Casimir bounds for spins 1/2 on a centred tetrahedron

All 5 sites have spin s = 1/2. H = Σ J Sᵢ·Sⱼ over 10 bonds:
J = 2 on 1–5, 2–5, 3–5, 4–5
J = 1 on 1–2, 1–3, 1–4, 2–3, 2–4, 3–4
Bound E₀, the lowest of its 32 energies, by splitting H into solvable pieces.

Bounds are rounded outwards (lower ones down, upper ones up). Gaps come from the printed bounds.

If H is a sum of pieces, E₀ is at least the sum of their lowest eigenvalues. S(A) sums the spins on the sites A, so S(A)² = Σ s(s+1) + 2Σ Sᵢ·Sⱼ. Two such spins of sizes a and b, coupled to c (written a ⊗ b → c), have S(A)·S(B) = [c(c+1) − a(a+1) − b(b+1)]/2. Images are under the 24 symmetries generated by (3 4), (1 2) and (2 3).

Minimizing each bond, E₀ ≥ −6×(1/2)×(1/2 + 1) − 4×2×(1/2)×(1/2 + 1) = −10.5. That would need S₁·S(2,3,4,5) = −4×0.75 = −3, below its minimum −1.5.

A star is a site with some of its neighbours. A linear program shares the couplings among stars:
  0.5 S₁·S(2,3,4,5) ≥ −0.5×(1/2)×(2 + 1) = −0.75; likewise S₂·S(1,3,4,5), S₃·S(1,2,4,5) and S₄·S(1,2,3,5)
  1.5 S₅·S(1,2,3,4) ≥ −1.5×(1/2)×(2 + 1) = −2.25
Pairs in several pieces get their full J: 2×0.5 = 1 on 1–2; 1.5 + 0.5 = 2 on 1–5 (and pairs equivalent by symmetry). So E₀ ≥ −4×0.75 − 2.25 = −5.25. No weights do better: ⟨Sᵢ·Sⱼ⟩ = −0.375 on 1–2, 1–3, 1–4, 1–5, 2–3, 2–4, 2–5, 3–4, 3–5, 4–5 obeys all such inequalities at this energy. But it makes S(1…5)² = 3.75 + 2×(−10×0.375) = −3.75, below its minimum 0.75.

Adding cliques:
  0.5 S(1…5)² ≥ 0.5×(1/2)×(3/2) = 0.375
  S₅·S(1,2,3,4) ≥ −(1/2)×(2 + 1) = −1.5
Pairs in several pieces get their full J: 2×1 = 2 on 1–5. Subtract the squares' s(s+1) terms, 2.5×0.75 = 1.875. So E₀ ≥ 0.375 − 1.5 − 1.875 = −3. Bicliques such as S(1,2)·S(3,4,5) gain nothing.

S(A)², S(B)² and S(A)·S(B) commute, so mixed pieces are solvable too, bonded or not:
  2 S₅·S(1,2,3,4) + 0.5 S(1,2,3,4)² is least at 1/2 ⊗ 1 → 1/2: 2×(−1) + 0.5×2 = −1
Subtract the squares' s(s+1) terms, 2×0.75 = 1.5. So E₀ ≥ −1 − 1.5 = −2.5.

Any state's mean energy bounds E₀ from above. A collinear state with 2, 3, 4 down frustrates 1–5, 2–3, 2–4, 3–4 and gives −3×0.5 − 3×0.25 + 3×0.25 + 0.5 = −1. In a coupled state Sᵢ acts as gᵢS(A) (projection theorem), with g = 1 at first. Joining A to B adds the energy K times the product S(A)·S(B), where K = Σ J gᵢgⱼ over the bonds between them:
  Align S(1,5) to 1: g = 1/2, inner bonds 2×0.25 = 0.5.
  Align S(2,3,4) to 3/2: g = 1/3, inner bonds 3×1×0.25 = 0.75.
  S(1,5) with S(2,3,4), 1 ⊗ 3/2 → 1/2: product (0.75 − 2 − 3.75)/2 = −2.5, K = 3×1×(1/3)×(1/2) + 3×2×(1/3)×(1/2) = 1.5, energy −3.75.
So E₀ ≤ 0.5 + 0.75 − 3.75 = −2.5, with S = 1/2.

method | certified E₀ | relative gap to −2.5000
10 bonds | ≥ −10.5000 | 320%
+ 55 stars | ≥ −5.2500 | 110%
+ 16 cliques | ≥ −3.0000 | 20%
+ 25 bicliques | ≥ −3.0000 | 20%
1 piece as above | ≥ −2.5000 | 0
SDP, ⟨O†O⟩ ≥ 0 for O linear in the spins (2 moments, <0.1 s) | ≥ −3.0001 | 20%
SDP, O quadratic (4 moments, <0.1 s) | ≥ −2.6251 | 5.0%
collinear | ≤ −1.0000 | 60%
coupled | ≤ −2.5000 | 0

The bounds meet: E₀ = −2.5 exactly, and the coupled state minimizes every piece of the last split at once.